A one-dimensional cluster A₂B₂C with contact forces

The real line holds two bosons A of mass 2, two bosons B of mass 4 and one particle C of mass 1. H = Σpᵢ²/2mᵢ + Σgᵢⱼδ(xᵢ − xⱼ) over ten pairs (ħ = 1), where g(AA) = −3, g(AB) = −1, g(AC) = −1, g(BB) = −2 and g(BC) = −1. Is A₂B₂C stable, and where is the bottom E of its spectrum?

Decimal bounds, including those on the margin of stability, are rounded outwards (lower ones down, upper ones up). Percentages come from the printed bounds.

A pair of reduced mass μ has the cusp exp(−κ|x|), with κ = −μg: κ(AA) = 3 × 1 = 3, κ(AB) = 1 × 4/3 = 4/3, κ(AC) = 1 × 2/3 = 2/3, κ(BB) = 2 × 2 = 4 and κ(BC) = 1 × 4/5 = 4/5. So A₂ is bound at −½ × 3 × 3 = −9/2, AB is bound at −½ × 4/3 × 1 = −2/3, AC is bound at −½ × 2/3 × 1 = −1/3, B₂ is bound at −½ × 4 × 2 = −4 and BC is bound at −½ × 4/5 × 1 = −2/5.

Hall–Post: the internal kinetic energy is the sum of the pairs' relative ones with weights (mᵢ + mⱼ)/13, and each weight divides that pair's energy. That gives E ≥ −(9/2)/(4/13) − 4 × (2/3)/(6/13) − 2 × (1/3)/(3/13) − 4/(8/13) − 2 × (2/5)/(5/13) = −19123/600 ≥ −31.8717.

Barta: E is at least the least Hψ/ψ of any positive ψ. The product ψ of the ten cusps cancels every δ, and decays in each gap at the rate a = Σκ of the pairs spanning it. With vᵢ = −∂ᵢ ln ψ/mᵢ, the 16 orderings up to reflection have
ordering | a | v | Hψ/ψ = −Σ½mv² | probability
AABBC | 19/3, 20/3, 44/5, 44/15 | −19/6, −1/6, −8/15, 22/15, 44/15 | −8653/450 | 0.1444
AABCB | 19/3, 20/3, 44/5, 112/15 | −19/6, −1/6, −8/15, 4/3, 28/15 | −8317/450 | 0.0567
AACBB | 19/3, 20/3, 104/15, 112/15 | −19/6, −1/6, −4/15, −2/15, 28/15 | −7693/450 | 0.0720
ABABC | 19/3, 167/15, 44/5, 44/15 | −19/6, −6/5, 7/6, 22/15, 44/15 | −3431/150 | 0.0864
ABACB | 19/3, 167/15, 44/5, 112/15 | −19/6, −6/5, 7/6, 4/3, 28/15 | −3319/150 | 0.0340
ABBAC | 19/3, 167/15, 119/15, 44/15 | −19/6, −6/5, 4/5, 5/2, 44/15 | −1237/50 | 0.0959
ABBCA | 19/3, 167/15, 119/15, 19/3 | −19/6, −6/5, 4/5, 8/5, 19/6 | −11473/450 | 0.0444
ABCAB | 19/3, 167/15, 167/15, 112/15 | −19/6, −6/5, 0, 11/6, 28/15 | −10457/450 | 0.0268
ABCBA | 19/3, 167/15, 167/15, 19/3 | −19/6, −6/5, 0, 6/5, 19/6 | −11617/450 | 0.0158
ACABB | 19/3, 119/15, 104/15, 112/15 | −19/6, −8/5, 1/2, −2/15, 28/15 | −8353/450 | 0.0605
ACBAB | 19/3, 119/15, 167/15, 112/15 | −19/6, −8/5, −4/5, 11/6, 28/15 | −10313/450 | 0.0377
BAABC | 112/15, 167/15, 44/5, 44/15 | −28/15, −11/6, 7/6, 22/15, 44/15 | −9133/450 | 0.0733
BAACB | 112/15, 167/15, 44/5, 112/15 | −28/15, −11/6, 7/6, 4/3, 28/15 | −8797/450 | 0.0288
BABAC | 112/15, 167/15, 119/15, 44/15 | −28/15, −11/6, 4/5, 5/2, 44/15 | −9973/450 | 0.0813
BACAB | 112/15, 167/15, 167/15, 112/15 | −28/15, −11/6, 0, 11/6, 28/15 | −1033/50 | 0.0114
BBAAC | 112/15, 104/15, 119/15, 44/15 | −28/15, 2/15, −1/2, 5/2, 44/15 | −2671/150 | 0.1306
The least value, in ABCBA, proves E ≥ −11617/450 ≥ −25.8156. The probabilities go as 1/Πa, halved for ABCBA and BACAB with no separate mirror image, and averaging with their unrounded values gives E ≤ −20.7201.

The v need not be a gradient. Squaring ∂ᵢ + mᵢvᵢ proves E ≥ −max Σ½mv² whenever the separation speeds of two neighbours, before and after their exchange, add up to at least −2g: 6 for AA, 2 for AB, 2 for AC, 4 for BB and 2 for BC. The optimum rounds to this, with v reversed and negated in mirror images.
ordering | v | Σ½mv²
AABBC | −3.37, −0.37, −0.42, 1.58, 2.86 | 20.9292
AABCB | −3.42, −0.42, −0.38, 1.27, 1.99 | 20.88825
AACBB | −3.51, −0.51, −0.31, 0.04, 2.04 | 20.95465
ABABC | −3, −1.15, 0.9, 1.49, 2.83 | 20.89965
ABACB | −3.06, −1.13, 0.83, 1.28, 1.94 | 20.9527
ABBAC | −2.78, −1.21, 0.79, 2.2, 2.89 | 20.92085
ABBCA | −2.68, −1.24, 0.76, 1.57, 2.88 | 20.93965
ABCAB | −2.96, −1.15, −0.07, 1.48, 1.92 | 20.97225
ABCBA | −2.75, −1.19, 0, 1.19, 2.75 | 20.7894
ACABB | −3.34, −1.72, 0.08, 0.03, 2.03 | 20.8848
ACBAB | −3.07, −1.6, −0.68, 1.37, 1.93 | 20.9564
BAABC | −1.94, −1.79, 1.21, 1.49, 2.93 | 20.92805
BAACB | −1.94, −1.87, 1.13, 1.39, 1.95 | 20.87205
BABAC | −1.92, −1.49, 0.71, 2.43, 2.96 | 20.8868
BACAB | −1.93, −1.74, 0, 1.74, 1.93 | 20.9548
BBAAC | −2.03, −0.03, −0.23, 2.77, 3.15 | 20.93065
In AABBC, for instance, AA has 2 × 3 = 6, AB has −0.05 + 2.05 = 2 with ABABC, BB has 2 × 2 = 4 and BC has 1.28 + 0.72 = 2 with AABCB. Hence E ≥ −20.97225.

For an upper bound, let the rate in a gap depend freely on the two groups that it separates: a = 6.3 for A–AB₂C, 7.8 for B–A₂BC, 2.9 for C–A₂B₂, 7.2 for A₂–B₂C, 11 for AB–ABC, 7.9 for AC–AB₂, 7.7 for B₂–A₂C and 9 for BC–A₂B.
ordering | probability | v | Σ½mv² | contacts Σga
AABBC | 0.1417 | −3.15, −0.45, −0.45, 1.525, 2.9 | 19.39 | −18.9 − 7.2 − 18 − 2.9 = −47
AABCB | 0.0527 | −3.15, −0.45, −0.45, 1.2, 1.95 | 18.86 | −18.9 − 7.2 − 9 − 7.8 = −42.9
AACBB | 0.0616 | −3.15, −0.45, −0.5, −0.025, 1.95 | 17.86 | −18.9 − 7.2 − 7.7 − 15.6 = −49.4
ABABC | 0.0927 | −3.15, −1.175, 1, 1.525, 2.9 | 22.54 | −6.3 − 11 − 9 − 2.9 = −29.2
ABACB | 0.0345 | −3.15, −1.175, 1, 1.2, 1.95 | 22.01 | −6.3 − 11 − 9 − 7.8 = −34.1
ABBAC | 0.1057 | −3.15, −1.175, 0.775, 2.5, 2.9 | 24.34 | −6.3 − 22 − 7.9 − 2.9 = −39.1
ABBCA | 0.0486 | −3.15, −1.175, 0.775, 1.6, 3.15 | 25.09 | −6.3 − 22 − 7.9 − 6.3 = −42.5
ABCAB | 0.0282 | −3.15, −1.175, 0, 1.6, 1.95 | 22.85 | −6.3 − 11 − 11 − 7.8 = −36.1
ABCBA | 0.0175 | −3.15, −1.175, 0, 1.175, 3.15 | 25.37 | −6.3 − 11 − 11 − 6.3 = −34.6
ACABB | 0.0561 | −3.15, −1.6, 0.1, −0.025, 1.95 | 18.82 | −6.3 − 7.9 − 7.7 − 15.6 = −37.5
ACBAB | 0.0393 | −3.15, −1.6, −0.775, 1.6, 1.95 | 22.57 | −6.3 − 7.9 − 11 − 7.8 = −33
BAABC | 0.0749 | −1.95, −1.6, 1, 1.525, 2.9 | 20.02 | −7.8 − 33 − 9 − 2.9 = −52.7
BAACB | 0.0279 | −1.95, −1.6, 1, 1.2, 1.95 | 19.49 | −7.8 − 33 − 9 − 7.8 = −57.6
BABAC | 0.0853 | −1.95, −1.6, 0.775, 2.5, 2.9 | 21.82 | −7.8 − 11 − 7.9 − 2.9 = −29.6
BACAB | 0.0114 | −1.95, −1.6, 0, 1.6, 1.95 | 20.33 | −7.8 − 11 − 11 − 7.8 = −37.6
BBAAC | 0.1219 | −1.95, 0.025, −0.1, 2.5, 2.9 | 18.07 | −15.6 − 7.7 − 23.7 − 2.9 = −49.9
The unrounded entries give E ≤ −20.8071, and sums of 3, 8 and 24 such functions, with identical particles told apart and then symmetrized, give −20.8276, −20.8587 and −20.8638 (2.6 s).

Against E ≤ −20.8638, relative gaps are 53% for Hall–Post, 24% for Barta and 0.26% for the unrounded v, whose bound is −20.9185 (50 ms). Uncertified, the optimum's multipliers (and the trial state) give probability 0.137 (0.137) to AABBC, 0.110 (0.117) to BBAAC and 0.117 (0.111) to ABBAC, the trial state's three likeliest orderings, while ⟨δ⟩ is 3.76 (3.73) for AA, 3.21 (3.21) for AB, 1.95 (1.94) for AC, 4.84 (4.83) for BB and 2.08 (2.09) for BC.

The same bound on the fragments gives thresholds of at least −16.2138 for C + A₂B₂, at least −9.9866 for A₂ + B₂C, at least −9.7933 for B₂ + A₂C, at least −9.7592 for B + A₂BC, at least −9.1619 for A + AB₂C, at least −7.5077 for BC + A₂B, at least −6.7401 for AC + AB₂ and at least −2.5185 for AB + ABC. So A₂B₂C is stable, by at least 4.6500, or about 22% of |E|.